Charge transfer with six strictly correlated electrons on 7 sites of a triangular lattice

A finite lattice model has six electrons, at most two per site. Along two unit vectors at 60°, the sites are A (0,0), B (1,0), C (3,0), D (4,0), E (4,1), F (5,1), G (5,2):

  A B   C D
           E F
              G

The Coulomb pair energy 60/r is rounded to w = 60, 35, 30, 23, 20, 17, 17, 15, 13, 11, 11, 10 at squared distances r² = 1, 3, 4, 7, 9, 12, 13, 16, 21, 28, 31, 39. A pair on one site has w = 90. For 0 ≤ x ≤ 1 the mean occupations are ρ = A 0.2 + x, B 0.3, C 0.5, D 0.7, E 1, F 1.3, G 2 − x. A plan is a mixture of configurations (lists of occupied sites) with these means, and V(x) is the least mean repulsion of any plan.

The pair energies are
   A  B  C  D  E  F  G
A 90 60 20 15 13 11 10
B    90 30 20 17 13 11
C       90 60 35 23 17
D          90 60 35 23
E             90 60 35
F                90 60
G                   90

Lower bounds. For a potential u on the sites, let c be the least of repulsion minus summed u over the 357 configurations. Averaging over a plan gives V(x) ≥ c + Σ u_i ρ_i(x), a line of slope u_A − u_G. Each u below is optimal at the stated x, and a configuration that attains c is in brackets.
1. At x = 0, u = (0, 13, 93, 137, 186, 229, 197) has c = 528 − 934 = −406 (ACEFFG) and Σuρ = 1024 − 197x, so V ≥ 618 − 197x.
2. At x = 1, u = (18, 0, 34, 84, 119, 135, 97) has c = 461 − 471 = −10 (AADEFG) and Σuρ = 567.9 − 79x, so V ≥ 557.9 − 79x.
3. Lines 1 and 2 cross at x ≈ 0.51, where u = (0, 13, 47, 91, 126, 142, 110) has c = 443 − 482 = −39 (ABDEFG) and Σuρ = 621.7 − 110x, so V ≥ 582.7 − 110x.
4. Lines 1 and 3 cross at x ≈ 0.41, where u = (0, 13, 93, 137, 172, 188, 156) has c = 477 − 746 = −269 (ACDEFG) and Σuρ = 874.7 − 156x, so V ≥ 605.7 − 156x.

Upper bounds. At both ends, and wherever the highest line changes, a plan attains it:
x = 0: 0.3 BDEFGG + 0.3 CEFFGG + 0.2 ADEFGG + 0.2 CDEFGG costs 0.3·553 + 0.3·725 + 0.2·540 + 0.2·633 = 618.
Lines 1 and 4, x = 12.3/41 = 0.3: 0.3 ACEFFG + 0.3 BDEFGG + 0.2 ADEFGG + 0.2 CDEFGG costs 0.3·528 + 0.3·553 + 0.2·540 + 0.2·633 = 558.9.
Lines 4 and 3, x = 23/46 = 0.5: 0.3 ACEFFG + 0.3 BDEFGG + 0.2 ACDEFG + 0.2 ADEFGG costs 0.3·528 + 0.3·553 + 0.2·477 + 0.2·540 = 527.7.
Lines 3 and 2, x = 24.8/31 = 0.8: 0.3 ABDEFG + 0.3 ACEFFG + 0.2 ACDEFG + 0.2 ADEFGG costs 0.3·443 + 0.3·528 + 0.2·477 + 0.2·540 = 494.7.
x = 1: 0.3 ABDEFG + 0.3 ACEFFG + 0.2 AADEFG + 0.2 ACDEFG costs 0.3·443 + 0.3·528 + 0.2·461 + 0.2·477 = 478.9.
Mixing neighbouring plans attains it in between, so V is exact throughout. Its greatest sag below its end-to-end chord is 20.75, and relative to that the largest gap was 43% with 2 lines and 21% with 3.

At a kink two potentials are optimal, so their difference stops a combination of counts n from fluctuating:
x | slope | in every optimal plan
0.3 | −197 → −156 | 41n(FG) + 14n(E) = 137
0.5 | −156 → −110 | n(AB) = 1
0.8 | −110 → −79 | 31n(A) + 6n(DEF) = 49
For any bias b between −156 and −110, V(x) − bx is least at x = 0.5.